Raising a lower bound with T1 and T2 operators, a few at a time: 3 electrons in 4 orbitals of the radical cation of methylcyclopropane with its C2–C4 bond stretched to 2.40 Å

C₄H₈⁺, the radical cation of methylcyclopropane (SMILES CC1CC1, with its heavy atoms numbered from the left), with its C2–C4 bond stretched from 1.57 to 2.40 Å. Bond lengths in Å: C2–C3 1.51. We keep 3 electrons in 4 localized ROHF/6-31G orbitals of the doublet, and freeze the other 28. Filled in the mean field: 1 = σ(C2–C3). Half filled: 2 = p(C4). Empty: 3 = σ*(C2–C3), 4 = p(C2).

Let a_p and b_p remove an up and a down electron from orbital p, and E_pq = a_p†a_q + b_p†b_q. Then H = Σ h_pq E_pq + ½ Σ (pq|rs) (E_pq E_rs − δ_qr E_ps) is defined by these rounded integrals, with h_pq = h_qp and (pq|rs) = (qp|rs) = (rs|pq). Any others are set to zero. That can drop small repulsion integrals, apart from their mean field, which we add to h. With that and the rounding, this H is only a model of the active space. Energies are in millihartree.
h11 = −1990, h22 = −1112, h33 = −1006, h44 = −1269, h12 = 18, h13 = 7, h14 = −28, h23 = 59, h24 = −76, h34 = −1
(11|11) = 693, (11|22) = 282, (11|33) = 624, (11|44) = 484, (22|22) = 507, (22|33) = 289, (22|44) = 262, (33|33) = 621, (33|44) = 456, (44|44) = 554
(12|12) = 15, (13|13) = 148, (14|14) = 35, (23|23) = 14, (24|24) = 35, (34|34) = 28
(11|12) = −50, (11|13) = 16, (11|14) = 18, (11|23) = −40, (11|24) = 41, (11|34) = 15, (22|12) = 32, (22|13) = −17, (22|14) = 2, (22|23) = 36, (22|24) = −72, (22|34) = −3, (33|12) = −38, (33|13) = −22, (33|14) = 9, (33|23) = −33, (33|24) = 33, (33|34) = 12, (44|12) = −35, (44|13) = 103, (44|14) = 20, (44|23) = −34, (44|24) = 57, (44|34) = 10
(12|13) = −20, (12|14) = 6, (12|23) = 12, (12|24) = −17, (12|34) = 5, (13|14) = 8, (13|23) = −20, (13|24) = 24, (13|34) = −2, (14|23) = 4, (14|24) = −3, (14|34) = 29, (23|24) = −19, (23|34) = 3, (24|34) = −3

E₀ is the lowest energy of this finite-basis H for 3 electrons with total spin 1/2. ⟨H⟩ is linear in the moments γ_pq = ⟨E_pq⟩ and Γ(pq|rs) = ⟨E_pq E_rs⟩ − δ_qr γ_ps, the spin-free one- and two-electron reduced density matrices (RDMs). As H is real, we can take the state to be real, with γ_pq = γ_qp and Γ(pq|rs) = Γ(rs|pq) = Γ(qp|sr). Minimizing ⟨H⟩ over all values of the moments that meet a chosen set of necessary conditions is a semidefinite program, and gives a lower bound (the variational 2-RDM method, or bootstrap).

Our operators are the excitations E_pq, the triplet excitations M_pq = √6 b_p†a_q, the singlet pairs S_pq = b_q a_p + b_p a_q, the triplet pairs T_pq = √6 a_q a_p, the hole pairs S† and T†, and c_p = √2 a_p and c†. The square roots only clear fractions. Averaging a state over all directions of its spin leaves γ and Γ unchanged, so we always do so, for trial states too. Then γ and Γ determine the averages of our operators' products, through ⟨a_p†a_q⟩ = γ_pq/2, ⟨a_p†b_r†b_s a_q⟩ = [2Γ(pq|rs) + Γ(ps|rq)]/6 and ⟨a_p†a_r†a_s a_q⟩ = [Γ(pq|rs) − Γ(ps|rq)]/6, and the same with a and b exchanged.

The N-representability conditions that we impose are:
- Sum rules, two for the number of electrons and one for the total spin: Σ γ_pp = 3, Σ_r Γ(pq|rr) = 2γ_pq and Σ Γ(pq|qp) = 0.
- The square O†O has ⟨O†O⟩ ≥ 0 for every real combination O of the operators in a chosen basis, so that their moment matrix ⟨A†B⟩ is positive semidefinite. It has a block for each type of operator, and the constant 1 counts as type E. Complete blocks give the P (S, T), Q (S†, T†) and G (E, M) conditions.

For a cubic operator O, the three-body terms cancel in the anticommutator {O†, O} = O†O + OO†, which we take as its square. So ⟨{O†, O}⟩ ≥ 0 is one more condition on the same moments (Erdahl). Cubic operators in the basis get blocks of their own, with entries ⟨{A†, B}⟩. The blocks Ec and Ma hold the products E_pq c_r (spin 1/2) and M_pq a_r (spin 3/2), and if complete they give the T2 condition. Sc and Ta hold S_pq c_r (spin 1/2) and T_pq a_r (spin 3/2), and give T1. Not all are independent, as S_pq c_r + S_qr c_p + S_rp c_q = 0. As in the T2′ condition, block Ec can also take linear operators L′ and L″, through ⟨(O + L′)†(O + L′) + (O + L″)(O + L″)†⟩ ≥ 0.

This H is small enough to diagonalize, so we do that first. To make a trial state, we take the main kets of the exact lowest state, and optimize and round their amplitudes. This trial state, which we don't normalize, gives an upper bound. In its kets, pq creates the singlet pair a_p†b_q† + a_q†b_p†, pp creates a_p†b_p†, and a lone p creates a_p†.
ψ = 1000|11 2⟩ − 77|33 2⟩ + 39|12 4⟩ + 35|11 4⟩ − 27|44 2⟩ − 21|13 4⟩ + 16|14 2⟩ + 16|23 1⟩ − 14|33 1⟩ − 13|22 3⟩ − 10|22 1⟩ − 6|14 3⟩ + 5|13 2⟩ + 5|22 4⟩ + 3|24 3⟩ − 3|44 1⟩
Its energy is U ≈ −3865.073, and its correlation energy, counted from its first ket, is 15.1. The orbitals hold 1.98, 1.00, 0.01 and 0.01 electrons. By the gap we mean U minus the lower bound, and by a gain or loss a rise or fall of the lower bound. We also use E₀ to judge our progress and decide when to stop.

We start with every linear and quadratic operator in the basis. The bound is then −3866.035.

At each step we look for single operators or small groups that would rule out the current minimizer, and shortlist them, mainly by cheap estimates that use ψ. We try each candidate by solving again, and keep the one that raises the bound most per operator. Those that we show or work through are picked afterwards: the winner, and a sample that favours large gains and violations. Choices are made before rounding, and ties or very near ties are broken arbitrarily. Gains, losses and computed bounds follow from the rounded gaps, so a very small gain or loss shows as zero. Moments, matrix entries, weights and other diagnostics are each rounded from unrounded values, so they can disagree in the last digits, or show as zero when small. Numbers are computed in floating point unless they are called proved. Proved bounds are rounded outwards, and the windows between them come from the printed numbers, as do percentages. By the minimizer we mean the optimal moments, taken near their analytic centre if they aren't unique.

The dual solution is a certificate: it writes ⟨H⟩ as the bound plus nonnegative terms, such as weighted squares. A term's slack is its value in ψ, so the slacks add up to the gap and show where the bound, or ψ, falls short. In a tight certificate, an operator's square can therefore have a large weight only if the operator nearly annihilates ψ. A certificate's split into squares isn't unique, so squares that we quote in different places can come from different splits.

Step 1. The gap is 0.962. We try 22 candidates, and show 7.
Slack in each block or other part of the certificate, leaving out any that rounds to zero: E 0.31, M 0.22, S 0.24, S† 0.06, T 0.13.
Terms with most slack, taking at most one from each block: the square of E11 + 0.95 E33 − 0.86 E12 − 1.99 + … with weight 61 has 0.23; the square of S23 − 0.71 S13 − 0.29 S22 − 0.29 S14 + … with weight 25 has 0.16; the square of M13 + 0.44 M11 + 0.42 M33 − 0.41 M14 + … with weight 59 has 0.12.
The off-diagonal moments that lower the minimizer's energy most, relative to ψ, are γ24 = 0.042 (0.036 in ψ; coefficient −152 in ⟨H⟩, counting every term with this moment), Γ(13|13) = −0.157 (−0.152 in ψ; coefficient 148 in ⟨H⟩) and Γ(11|12) = 0.018 (0.012 in ψ; coefficient −100 in ⟨H⟩).
Gains from some candidates: E23c1 → 0.012; E32c3 and E33c2 → 0.057; M11a2 → 0.033; M11a2 and M11a3 → 0.078; M11a2, M11a3, M21a2 and M41a2 → 0.178; M11a2, M11a3 and M41a2 → 0.115; M11a2, M11a3 and M42a4 → 0.091.
A larger group can help where its members can't. So when progress is slow, we may also add many of a block's operators at once, and repeatedly drop those that the certificate needs least. Of the groups along the way that are small enough for one step (never over 14) and keep over 15% of the gain that the pruning starts with, we take the one that gains most per operator. Blocks that are hardly violated or lack fewer than four operators are left out. A dash means that the operators added gain too little to be worth pruning, or that pruning left no such group. In block Ec the pruning starts from only 64 of the missing operators.
block | lowest eigenvalue if complete | missing operators | gain from all | group left by pruning | its gain | per operator
Ec | −0.013 | 72 | 0.947 | E11c2, E12c1, E12c2, E12c3, E32c1, E32c3, E33c2, E42c1 | 0.313 | 0.039
Ma | −0.012 | 24 | 0.592 | M11a2, M11a3, M12a3, M13a4, M21a2, M22a3, M23a4, M31a3, M32a3, M41a2, M41a3, M41a4 | 0.402 | 0.034
Sc | −0.016 | 24 | 0.752 | S14c3, S23c1, S33c1, S44c1 | 0.180 | 0.045
We keep S14c3, S23c1, S33c1 and S44c1.

If a square averages to −v at the minimizer, forcing it up to zero should raise the bound by about kv²/2, where k is its stiffness. A new operator often gains more than that, since it allows other squares too. One extra solve gives the stiffness of every square: 1/k = gᵀ(∇²Φ)⁻¹g, where g is the gradient of that average with respect to the independent moments, and Φ = −μ Σ log det is the interior-point solver's barrier, summed over the blocks and scalar inequalities, at the central path's point with μ = gap/200.

Step 2. The gap is 0.782. We try 26 candidates, and show 10.
The minimizer has Γ(23|32) = −0.0076 (−0.0057 in ψ; coefficient 14 in ⟨H⟩) and γ12 = 0.0160 (0.0138 in ψ; coefficient 36 in ⟨H⟩). For A = S23c1, B = S22c3 and C = S24c1,
⟨{A†, A}⟩ = 4 − 2γ11 − 2γ22 − 2γ33 + Γ(11|22) + Γ(11|33) + 2Γ(22|33) + 2Γ(23|32) = 0.0009
⟨{A†, B}⟩ = 2γ12 − 2Γ(12|22) + 2Γ(13|32) = 0.0070, ⟨{B†, B}⟩ = 8 − 8γ22 − 4γ33 + 4Γ(22|22) + 4Γ(22|33) = 0.019
⟨{A†, C}⟩ = −2γ34 + Γ(11|34) + 2Γ(22|34) + 2Γ(23|42) = −0.0049, ⟨{B†, C}⟩ = 2Γ(13|42) = 0.006, ⟨{C†, C}⟩ = 4 − 2γ11 − 2γ22 − 2γ44 + Γ(11|22) + Γ(11|44) + 2Γ(22|44) + 2Γ(24|42) = 0.020
So O = A − 0.4B + 0.3C has ⟨{O†, O}⟩ = −0.0042, against 0.0041 in ψ.
Adding S22c3 and S24c1 would give the enlarged matrix the lowest eigenvalue −0.0045, whose eigenvector's square has stiffness 9500, which suggests a gain of 0.10. They gain 0.068, and separately they gain 0.016 and 0.021.
Other candidates:
add | lowest eigenvector of the enlarged matrix | eigenvalue −v | eigenvector's square in ψ | k | kv²/2 | gain
S11c2 | 0.9 S23c1 − 0.3 S33c1 + 0.2 S44c1 − 0.025 S11c2 + … | −0.0021 | 0.0034 | 16000 | 0.035 | 0.042
S11c2, S22c3 | 0.9 S23c1 − 0.3 S22c3 − 0.2 S33c1 + 0.1 S14c3 + … | −0.0046 | 0.0021 | 11000 | 0.12 | 0.083
S11c2, S22c3, S24c1 | 0.9 S23c1 − 0.3 S22c3 − 0.2 S33c1 + 0.2 S24c1 + … | −0.0057 | 0.0014 | 10000 | 0.16 | 0.104
S11c2, S24c3 | S23c1 − 0.2 S33c1 + 0.2 S14c3 + 0.09 S44c1 + … | −0.0045 | 0.0020 | 11000 | 0.11 | 0.074
S11c3 | 0.7 S14c3 − 0.5 S23c1 + 0.4 S33c1 − 0.2 S11c3 + … | −0.00036 | 0.0017 | 52000 | 0.003 | 0.008
S12c3 | 0.9 S23c1 − 0.3 S33c1 + 0.3 S12c3 + 0.2 S44c1 + … | −0.0012 | 0.0019 | 23000 | 0.017 | 0.014
S13c2 | 0.7 S23c1 − 0.5 S13c2 − 0.4 S33c1 + 0.2 S44c1 + … | −0.0023 | 0.0034 | 6100 | 0.016 | 0.014
S22c3 | 0.9 S23c1 − 0.3 S22c3 + 0.2 S14c3 − 0.1 S33c1 + … | −0.0019 | 0.0038 | 9000 | 0.016 | 0.016
S33c2 | S23c1 + 0.1 S14c3 + 0.023 S33c2 + … | −0.0014 | 0.0052 | 9300 | 0.009 | 0.013
We keep S11c2, which takes three electrons from σ(C2–C3) and p(C4). The new certificate has S11c2 in the square of S14c3 − 0.79 S23c1 + 0.61 S33c1 + 0.018 S11c2 + …, with weight 29, and its cross terms with S11c2 supply 2.1 of the coefficient 8 of Γ(14|23) in ⟨H⟩.

Step 3. The gap is 0.740. We try 26 candidates, and show 7.
The minimizer has γ12 = 0.0153 (0.0138 in ψ; coefficient 36 in ⟨H⟩) and γ33 = 0.0140 (0.0134 in ψ). For A = S12c3, B = S22c3, C = S24c3 and D = S33c2,
⟨{A†, A}⟩ = 4 − 2γ11 − 2γ22 − 2γ33 + 2Γ(11|22) + Γ(11|33) + 2Γ(12|21) + Γ(22|33) = 0.0102
⟨{A†, B}⟩ = −4γ12 + 4Γ(12|22) + 2Γ(12|33) = −0.0131, ⟨{B†, B}⟩ = 8 − 8γ22 − 4γ33 + 4Γ(22|22) + 4Γ(22|33) = 0.019
⟨{A†, C}⟩ = −2γ14 + 2Γ(12|24) + 2Γ(14|22) + Γ(14|33) = 0.138, ⟨{B†, C}⟩ = −4γ24 + 4Γ(22|24) + 2Γ(24|33) = −0.155, ⟨{C†, C}⟩ = 4 − 2γ22 − 2γ33 − 2γ44 + Γ(22|33) + 2Γ(22|44) + 2Γ(24|42) + Γ(33|44) = 1.99
⟨{A†, D}⟩ = 2γ13 − 2Γ(12|23) − 2Γ(13|22) − 2Γ(13|33) = 0.073, ⟨{B†, D}⟩ = 4γ23 − 4Γ(22|23) − 4Γ(23|33) = −0.009, ⟨{C†, D}⟩ = 2γ34 − 2Γ(22|34) − 2Γ(23|42) − 2Γ(33|34) = 0.00, ⟨{D†, D}⟩ = 8 − 4γ22 − 8γ33 + 4Γ(22|33) + 4Γ(33|33) = 4.00
So O = A + 0.3B − 0.05C − 0.02D has ⟨{O†, O}⟩ = −0.0013, against 0.0033 in ψ.
Adding S12c3, S22c3, S24c3 and S33c2 would give eigenvalue −0.0082 and stiffness 5700, so we expect 0.19. They gain 0.168.
Other candidates:
add | eigenvector | −v | in ψ | k | kv²/2 | gain
E21c1, E21c3, E23c1, E24c3, E43c1 | 0.8 E23c1 − 0.6 E21c3 − 0.2 E43c1 + 0.07 E24c3 + … | −0.0056 | 0.0045 | 6200 | 0.10 | 0.082
S11c3, S12c3, S24c3, S33c2, S44c3 | 0.6 S12c3 − 0.6 S23c1 − 0.5 S11c3 − 0.2 S33c1 + … | −0.0093 | 0.0026 | 5000 | 0.22 | 0.236
S12c3, S22c3 | 0.7 S23c1 − 0.5 S22c3 − 0.5 S12c3 + 0.1 S14c3 + … | −0.0044 | 0.0036 | 6300 | 0.061 | 0.070
S13c2 | 0.7 S23c1 − 0.5 S13c2 − 0.4 S33c1 + 0.3 S14c3 + … | −0.0013 | 0.0023 | 9000 | 0.008 | 0.008
S22c3 | 0.9 S23c1 − 0.4 S22c3 + 0.2 S14c3 − 0.1 S33c1 + … | −0.0028 | 0.0022 | 13000 | 0.051 | 0.041
S24c3 | 0.9 S23c1 + 0.4 S14c3 − 0.1 S33c1 + 0.04 S24c3 + … | −0.0025 | 0.0022 | 14000 | 0.044 | 0.032
We keep S11c3, S12c3, S24c3, S33c2 and S44c3. To see why S11c3 and S44c3 go together, note that (S11c3)†|44 2⟩ = (S44c3)†|11 2⟩. These kets have amplitudes −27 and 1000 in ψ, so they cancel in the adjoint of S11c3 + 0.027 S44c3. Its square averages to 0.00094 in ψ, against 0.0067 for S11c3 alone. The new certificate has S44c3 in the square of S11c3 + 0.27 S23c1 − 0.21 S12c3 + 0.04 S44c3 + …, with weight 48, and its cross terms with S44c3 supply 13 of the coefficient 35 of Γ(14|14) in ⟨H⟩.

Step 4. The gap is 0.504. We try 19 candidates, and show 8.
Terms with most slack: the square of E34 − 0.95 E11 − 0.94 E44 + 1.89 + … with weight 36 has 0.11; the square of S23c1 − 0.91 S12c3 + 0.47 S11c3 − 0.21 S14c3 + … with weight 24 has 0.10; the square of S24 + 0.53 S33 + 0.42 S34 − 0.24 S22 + … with weight 55 has 0.043.
(a) The minimizer has Γ(11|23) = −0.0038 (−0.0019 in ψ; coefficient −80 in ⟨H⟩). For A = M11a2, B = M11a3 and C = M41a2,
⟨{A†, A}⟩ = 3γ11 − 3Γ(11|11) − Γ(11|22) − 2Γ(12|21) = 0.00314
⟨{A†, B}⟩ = −Γ(11|23) − 2Γ(12|31) = 0.00345, ⟨{B†, B}⟩ = 3γ11 − 3Γ(11|11) − Γ(11|33) − 2Γ(13|31) = 0.00774
⟨{A†, C}⟩ = 3γ14 − 3Γ(11|14) − Γ(12|24) − 2Γ(14|22) = −0.0579, ⟨{B†, C}⟩ = −Γ(13|24) − 2Γ(14|23) = 0.0289, ⟨{C†, C}⟩ = 3γ44 + Γ(11|22) − 2Γ(11|44) − Γ(12|21) − Γ(14|41) − 2Γ(22|44) − Γ(24|42) = 2.97
So O = A − 0.5B + 0.025C has ⟨{O†, O}⟩ = −0.00014, against 0.0033 in ψ.
Adding M11a2, M11a3 and M41a2 would give eigenvalue −0.00012 and stiffness 17000, so we expect less than 0.001. They gain 0.000.
(b) The minimizer has γ23 = −0.0042 (−0.0029 in ψ; coefficient 118 in ⟨H⟩). For A = S23c1, B = S22c1, C = S33c1 and D = S11c2,
⟨{A†, A}⟩ = 4 − 2γ11 − 2γ22 − 2γ33 + Γ(11|22) + Γ(11|33) + 2Γ(22|33) + 2Γ(23|32) = 0.00541
⟨{A†, B}⟩ = −4γ23 + 2Γ(11|23) + 4Γ(22|23) = 0.00546, ⟨{B†, B}⟩ = 8 − 4γ11 − 8γ22 + 4Γ(11|22) + 4Γ(22|22) = 0.0083
⟨{A†, C}⟩ = −4γ23 + 2Γ(11|23) + 4Γ(23|33) = 0.0021, ⟨{B†, C}⟩ = 4Γ(23|23) = 0.0017, ⟨{C†, C}⟩ = 8 − 4γ11 − 8γ33 + 4Γ(11|33) + 4Γ(33|33) = 0.017
⟨{A†, D}⟩ = 2γ13 − 2Γ(11|13) − 2Γ(12|23) − 2Γ(13|22) = 0.0680, ⟨{B†, D}⟩ = 4γ12 − 4Γ(11|12) − 4Γ(12|22) = −0.040, ⟨{C†, D}⟩ = −4Γ(13|23) = −0.050, ⟨{D†, D}⟩ = 8 − 8γ11 − 4γ22 + 4Γ(11|11) + 4Γ(11|22) = 3.98
So O = A − 0.7B − 0.1C − 0.03D has ⟨{O†, O}⟩ = −0.00066, against 0.0023 in ψ.
Adding S22c1 would give eigenvalue −0.0015 and stiffness 15000, so we expect 0.017. It gains 0.034.
Gains from other candidates: S12c4 → 0.031; S14c2 → 0.003; S22c3 → 0.043; S23c4 → 0.015; S24c1 → 0.025; S33c4 → 0.012.
We keep S22c3, which takes three electrons from p(C4) and σ*(C2–C3). The new certificate has S22c3 in the square of S23c1 − 0.77 S12c3 − 0.49 S14c3 − 0.39 S22c3 + …, with weight 25, and its cross terms with S22c3 supply −39 of the coefficient −40 of Γ(13|32) in ⟨H⟩.

Step 5. The gap is 0.461. We try 17 candidates, and show 6.
Slack by part: E 0.136, M 0.057, S 0.105, T 0.023, Sc 0.140.
The minimizer has Γ(22|33) = 0.0117 (0.0125 in ψ) and γ24 = 0.039 (0.036 in ψ; coefficient −152 in ⟨H⟩). For A = S22c3, B = S24c1 and C = S24c3,
⟨{A†, A}⟩ = 8 − 8γ22 − 4γ33 + 4Γ(22|22) + 4Γ(22|33) = 0.0144
⟨{A†, B}⟩ = 2Γ(13|42) = 0.0074, ⟨{B†, B}⟩ = 4 − 2γ11 − 2γ22 − 2γ44 + Γ(11|22) + Γ(11|44) + 2Γ(22|44) + 2Γ(24|42) = 0.0184
⟨{A†, C}⟩ = −4γ24 + 4Γ(22|24) + 2Γ(24|33) = −0.1541, ⟨{B†, C}⟩ = −2γ13 + Γ(13|22) + Γ(13|44) = 0.006, ⟨{C†, C}⟩ = 4 − 2γ22 − 2γ33 − 2γ44 + Γ(22|33) + 2Γ(22|44) + 2Γ(24|42) + Γ(33|44) = 1.99
So O = A − 0.4B + 0.08C has ⟨{O†, O}⟩ = −0.00088, against 0.0011 in ψ.
Adding S24c1 would give eigenvalue −0.0023 and stiffness 24000, so we expect 0.063. It gains 0.061.
Other candidates:
add | eigenvector | −v | in ψ | k | kv²/2 | gain
S12c4 | 0.6 S22c3 − 0.5 S23c1 − 0.4 S11c3 + 0.3 S12c4 + … | −0.0014 | 0.0011 | 59000 | 0.058 | 0.064
S13c4 | 0.6 S14c3 − 0.5 S11c3 − 0.4 S23c1 + 0.3 S13c4 + … | −0.00020 | 0.00074 | 170000 | 0.003 | 0.007
S14c2 | 0.6 S14c3 − 0.6 S11c3 + 0.3 S23c1 − 0.1 S14c2 + … | −0.00010 | 0.00090 | 150000 | 0.001 | 0.001
S22c1 | 0.7 S23c1 − 0.5 S22c1 − 0.4 S12c3 − 0.2 S11c3 + … | −0.0016 | 0.0014 | 12000 | 0.015 | 0.034
S33c4 | 0.8 S12c3 + 0.6 S11c3 − 0.2 S23c1 − 0.008 S33c4 + … | −0.00052 | 0.0014 | 150000 | 0.020 | 0.016
We keep S12c4, which takes three electrons from σ(C2–C3), p(C4) and p(C2). Since S12c4 takes an electron from the nearly empty p(C2), and its adjoint puts an electron into the nearly full σ(C2–C3), both nearly annihilate ψ, and its square averages to only 0.021 there. The new certificate has S12c4 in the square of S14c3 − 0.66 S23c1 + 0.62 S22c3 + 0.36 S12c4 − 0.22 S44c1 + …, with weight 33, and its cross terms with S12c4 supply 10 of the coefficient 12 of Γ(12|41) in ⟨H⟩.

Step 6. The gap is 0.397. We try 19 candidates, and show 9.
The minimizer has Γ(22|33) = 0.0117 (0.0125 in ψ) and γ24 = 0.0389 (0.0356 in ψ; coefficient −152 in ⟨H⟩). For A = S22c3, B = S24c1, C = S14c3 and D = S24c3,
⟨{A†, A}⟩ = 8 − 8γ22 − 4γ33 + 4Γ(22|22) + 4Γ(22|33) = 0.01475
⟨{A†, B}⟩ = 2Γ(13|42) = 0.00741, ⟨{B†, B}⟩ = 4 − 2γ11 − 2γ22 − 2γ44 + Γ(11|22) + Γ(11|44) + 2Γ(22|44) + 2Γ(24|42) = 0.0183
⟨{A†, C}⟩ = 4Γ(12|42) = 0.00131, ⟨{B†, C}⟩ = γ23 + Γ(12|31) − Γ(23|44) − Γ(24|43) = −0.0023, ⟨{C†, C}⟩ = 4 − 2γ11 − 2γ33 − 2γ44 + Γ(11|33) + 2Γ(11|44) + 2Γ(14|41) + Γ(33|44) = 0.0012
⟨{A†, D}⟩ = −4γ24 + 4Γ(22|24) + 2Γ(24|33) = −0.1532, ⟨{B†, D}⟩ = −2γ13 + Γ(13|22) + Γ(13|44) = 0.0056, ⟨{C†, D}⟩ = −2γ12 + Γ(12|33) + 2Γ(12|44) + 2Γ(14|42) = −0.021, ⟨{D†, D}⟩ = 4 − 2γ22 − 2γ33 − 2γ44 + Γ(22|33) + 2Γ(22|44) + 2Γ(24|42) + Γ(33|44) = 1.99
So O = A − 0.5B − 0.4C + 0.07D has ⟨{O†, O}⟩ = −0.00077, against 0.0010 in ψ.
Adding S24c1 would give eigenvalue −0.0011 and stiffness 47000, so we expect 0.028. It gains 0.026.
Other candidates:
add | eigenvector | −v | in ψ | k | kv²/2 | gain
S11c4, S22c4, S33c4 | 0.7 S11c4 − 0.6 S11c3 + 0.3 S12c4 + 0.2 S22c3 + … | −0.0025 | 0.00081 | 21000 | 0.066 | 0.112
S11c4, S24c1, S33c4 | 0.7 S11c4 − 0.6 S11c3 + 0.3 S22c3 − 0.2 S24c1 + … | −0.0026 | 0.00086 | 19000 | 0.064 | 0.115
S11c4, S33c4 | 0.8 S11c4 − 0.6 S11c3 + 0.2 S12c4 + 0.1 S23c1 + … | −0.0023 | 0.00084 | 20000 | 0.053 | 0.092
S13c4 | 0.6 S14c3 − 0.4 S12c3 − 0.3 S11c3 + 0.3 S13c4 + … | −0.00023 | 0.0014 | 150000 | 0.004 | 0.012
S22c1 | 0.7 S23c1 − 0.5 S22c1 − 0.4 S12c3 − 0.09 S11c3 + … | −0.0019 | 0.0014 | 8300 | 0.015 | 0.030
S22c4 | 0.6 S22c3 − 0.5 S11c3 + 0.4 S12c4 + 0.3 S22c4 + … | −0.00046 | 0.0011 | 64000 | 0.007 | 0.015
S23c4 | 0.8 S23c1 − 0.4 S12c3 + 0.3 S14c3 + 0.015 S23c4 + … | −0.00027 | 0.0016 | 180000 | 0.007 | 0.008
S34c1 | 0.5 S14c3 − 0.4 S12c3 − 0.4 S34c1 + 0.4 S22c3 + … | −0.00034 | 0.0018 | 73000 | 0.004 | 0.012
We keep S11c4 and S33c4. Note that (S11c4)†|33 2⟩ = (S33c4)†|11 2⟩. These kets have amplitudes −77 and 1000 in ψ, so they cancel in the adjoint of S11c4 + 0.077 S33c4. Its square averages to 0.0064 in ψ, against 0.053 for S11c4 alone.

Step 7. The gap is 0.305. We try 19 candidates, and show 6.
Slack by part: E 0.057, M 0.023, S 0.062, T 0.016, Sc 0.147.
Terms with most slack: the square of S12c3 − 0.58 S23c1 − 0.52 S11c3 − 0.51 S14c3 + … with weight 23 has 0.09; the square of E13 + 0.17 E14 + 0.15 E44 − 0.28 + … with weight 472 has 0.05; the square of S22 − 0.84 S24 − 0.43 S33 + 0.21 S44 + … with weight 67 has 0.036.
add | eigenvector | −v | in ψ | k | kv²/2 | gain
M11a2, M11a3, M41a2 | 0.9 M11a2 − 0.5 M11a3 + 0.019 M41a2 | −0.00044 | 0.0026 | 13000 | 0.001 | 0.001
S14c2 | 0.5 S14c3 + 0.5 S23c1 − 0.5 S22c3 − 0.3 S14c2 + … | −0.00091 | 0.00060 | 59000 | 0.024 | 0.023
S22c1 | 0.7 S22c1 − 0.6 S23c1 + 0.4 S12c3 − 0.08 S14c3 + … | −0.0033 | 0.0011 | 4700 | 0.026 | 0.035
S22c4 | 0.5 S11c3 − 0.5 S11c4 − 0.4 S12c4 − 0.3 S22c4 + … | −0.00049 | 0.00092 | 71000 | 0.009 | 0.020
S23c4 | 0.7 S11c4 − 0.5 S11c3 − 0.4 S23c1 − 0.03 S23c4 + … | −0.00078 | 0.00073 | 72000 | 0.022 | 0.029
S24c1 | 0.5 S22c3 − 0.5 S23c1 − 0.5 S14c3 − 0.3 S24c1 + … | −0.0010 | 0.00077 | 41000 | 0.021 | 0.023
We keep S22c1, which takes three electrons from σ(C2–C3) and p(C4).

Step 8. The gap is 0.270. We try 18 candidates, and show 6.
add | eigenvector | −v | in ψ | k | kv²/2 | gain
M11a2, M11a3, M41a2 | 0.9 M11a2 − 0.5 M11a3 + 0.019 M41a2 | −0.00028 | 0.0026 | 12000 | <0.001 | 0.001
S14c2 | 0.6 S23c1 + 0.4 S14c3 − 0.4 S22c3 − 0.3 S14c2 + … | −0.00073 | 0.00082 | 53000 | 0.014 | 0.011
S22c4 | 0.5 S11c3 − 0.5 S11c4 − 0.4 S12c3 − 0.2 S22c4 + … | −0.00038 | 0.00076 | 110000 | 0.008 | 0.017
S23c4 | 0.7 S11c4 − 0.5 S11c3 − 0.4 S23c1 − 0.025 S23c4 + … | −0.00054 | 0.00057 | 90000 | 0.013 | 0.020
S24c1 | 0.7 S23c1 − 0.4 S22c3 + 0.4 S14c3 + 0.3 S24c1 + … | −0.00081 | 0.0010 | 39000 | 0.013 | 0.011
S34c2 | 0.7 S11c4 − 0.5 S11c3 − 0.4 S23c1 + 0.025 S34c2 + … | −0.00054 | 0.00057 | 90000 | 0.013 | 0.020
We keep S23c4, which takes three electrons from p(C4), σ*(C2–C3) and p(C2).

Step 9. The gap is 0.250. We try 15 candidates, and show 7.
add | eigenvector | −v | in ψ | k | kv²/2 | gain
M11a2, M11a3, M41a2 | 0.9 M11a2 − 0.5 M11a3 + 0.019 M41a2 | −0.00023 | 0.0026 | 11000 | <0.001 | 0.000
S13c4 | 0.7 S14c3 + 0.5 S23c1 + 0.3 S12c3 + 0.2 S13c4 + … | −0.000077 | 0.00051 | 220000 | 0.001 | 0.002
S14c2 | 0.7 S23c1 + 0.4 S14c3 − 0.3 S22c3 − 0.3 S14c2 + … | −0.00063 | 0.00076 | 51000 | 0.010 | 0.009
S22c4 | 0.5 S12c3 − 0.5 S11c3 + 0.4 S11c4 + 0.2 S22c4 + … | −0.00031 | 0.00063 | 150000 | 0.007 | 0.012
S22c4, S24c1 | 0.6 S23c1 − 0.5 S22c3 + 0.3 S24c1 − 0.3 S11c4 + … | −0.0010 | 0.00089 | 26000 | 0.013 | 0.026
S24c1 | 0.7 S23c1 + 0.4 S14c3 − 0.4 S22c3 + 0.3 S24c1 + … | −0.00068 | 0.00087 | 40000 | 0.009 | 0.009
S44c2 | 0.6 S12c3 − 0.4 S23c1 + 0.4 S14c3 + 0.009 S44c2 + … | −0.00024 | 0.00089 | 470000 | 0.014 | 0.011
We keep S22c4 and S24c1. Since S24c1 takes an electron from the nearly empty p(C2), and its adjoint puts an electron into the nearly full σ(C2–C3), both nearly annihilate ψ, and its square averages to only 0.019 there. The new certificate has S24c1 in the square of S14c3 + 0.73 S11c3 − 0.73 S11c4 + 0.41 S24c1 + …, with weight 15, and its cross terms with S24c1 supply −12 of the coefficient −68 of Γ(23|44) in ⟨H⟩.

Step 10. The gap is 0.224. We try 8 candidates.
Slack by part: E 0.042, M 0.023, S 0.031, T 0.013, Sc 0.115.
As a check, we then solve for each operator not yet in block Sc, with these gains: S13c2 → 0.000; S13c4 → 0.007; S14c2 → 0.000; S34c1 → 0.007; S34c2 → 0.000; S44c2 → 0.009.
The best of these is also the best of our candidates. We keep S44c2, which takes three electrons from p(C4) and p(C2).

Step 11. The gap is 0.215. We try 5 candidates, and show 2.
Terms with most slack: the square of S12c3 − 0.73 S23c1 + 0.34 S22c3 − 0.32 S14c3 + … with weight 23 has 0.07; the square of E13 + 0.17 E14 + 0.15 E44 − 0.25 + … with weight 462 has 0.042; the square of M13 − 0.77 M14 + 0.12 M33 + 0.12 M11 + … with weight 71 has 0.022.
Gains from some candidates: S13c4 → 0.005; S34c1 → 0.005.
We again add many operators at once and prune them. In block Ec the pruning starts from only 64 of the missing operators.
block | lowest eigenvalue if complete | missing operators | gain from all | group left by pruning | its gain | per operator
Ec | −0.0024 | 72 | 0.200 | – | – | –
Ma | −0.0029 | 24 | 0.110 | M12a3, M13a4, M22a3, M22a4, M23a4, M31a3, M41a2, M41a3, M41a4 | 0.051 | 0.0057
Sc | −0.00019 | 5 | 0.005 | – | – | –
We keep M12a3, M13a4, M22a3, M22a4, M23a4, M31a3, M41a2, M41a3 and M41a4.

With 28 operators added, the bound is −3865.237 and the gap is 0.164. We stop here to keep the program small.

To judge what completing one block would gain, we can add up kv²/2 over the negative eigenvectors that it would have at the last minimizer:
block | lowest eigenvalue | Σ kv²/2 | gain
Ec | −0.0017 | 0.28 | 0.149
Ma | −0.0021 | 0.049 | 0.059
Sc | −0.00016 | 0.003 | 0.005
Ta | 0.0016 | 0 | 0.000
Completing every cubic block would leave a gap of 0.015.

To see which of the first 10 choices still matter, we take each out of the final basis in turn:
operators | gain when added | loss if removed now
S14c3, S23c1, S33c1, S44c1 | 0.180 | 0.367
S11c2 | 0.042 | 0.078
S11c3, S12c3, S24c3, S33c2, S44c3 | 0.236 | 0.244
S22c3 | 0.043 | 0.079
S12c4 | 0.064 | 0.033
S11c4, S33c4 | 0.092 | 0.081
S22c1 | 0.035 | 0.037
S23c4 | 0.020 | 0.003
S22c4, S24c1 | 0.026 | 0.040
S44c2 | 0.009 | 0.006

Call an orbital full if it holds over 1.5 electrons in ψ, empty if under 0.5, and otherwise half-full. This is what the bound loses when a whole class of operators is taken out of the basis, leaving aside the constant and any linear operators:
block | takes electrons from | puts them into | operators | loss
Ma | empty, half-full | full | 1 | 0.032
Ma | empty, empty | full | 1 | 0.051
Ma | empty, half-full | half-full | 2 | 0.051
Ma | empty, empty | half-full | 1 | 0.040
Ma | empty, full | empty | 3 | 0.051
Ma | full, half-full | empty | 1 | 0.030
Sc | full, full, half-full | – | 1 | 0.078
Sc | empty, full, full | – | 2 | 0.155
Sc | empty, full, half-full | – | 4 | 0.355
Sc | empty, empty, full | – | 3 | 0.131
Sc | full, half-full, half-full | – | 1 | 0.037
Sc | empty, half-full, half-full | – | 2 | 0.100
Sc | empty, empty, half-full | – | 4 | 0.070
Sc | empty, empty, empty | – | 2 | 0.174

The sum-of-squares certificate for the conditions that we chose, rounded to rational numbers and verified in exact arithmetic, proves E₀ ≥ −3865.237. These are some of its main squares:
weight | operator | slack
467 | E13 + 0.19 E14 + 0.16 E44 − 0.28 + … | 0.042
81 | M13 − 0.16 M14 + 0.12 M33 + 0.11 M11 + … | 0.015
82 | M41a3 − 0.55 M31a3 + 0.36 M41a4 + 0.05 M22a3 + … | 0.018
76 | S14c3 + 0.33 S33c1 − 0.26 S23c1 − 0.17 S22c1 + … | 0.013
27 | S11c3 − 0.76 S11c4 − 0.4 S12c3 − 0.36 S22c4 + … | 0.018
13 | S12c3 − 0.84 S23c1 + 0.56 S22c3 + 0.53 S22c1 + … | 0.035

With the trial state, we have proved −3865.237 ≤ E₀ ≤ −3865.072, a window of 0.165, or 1.1% of ψ's correlation energy. Our earlier diagonalization gave E₀ ≈ −3865.088, so the lower bound is off by 0.149 and the upper by 0.016.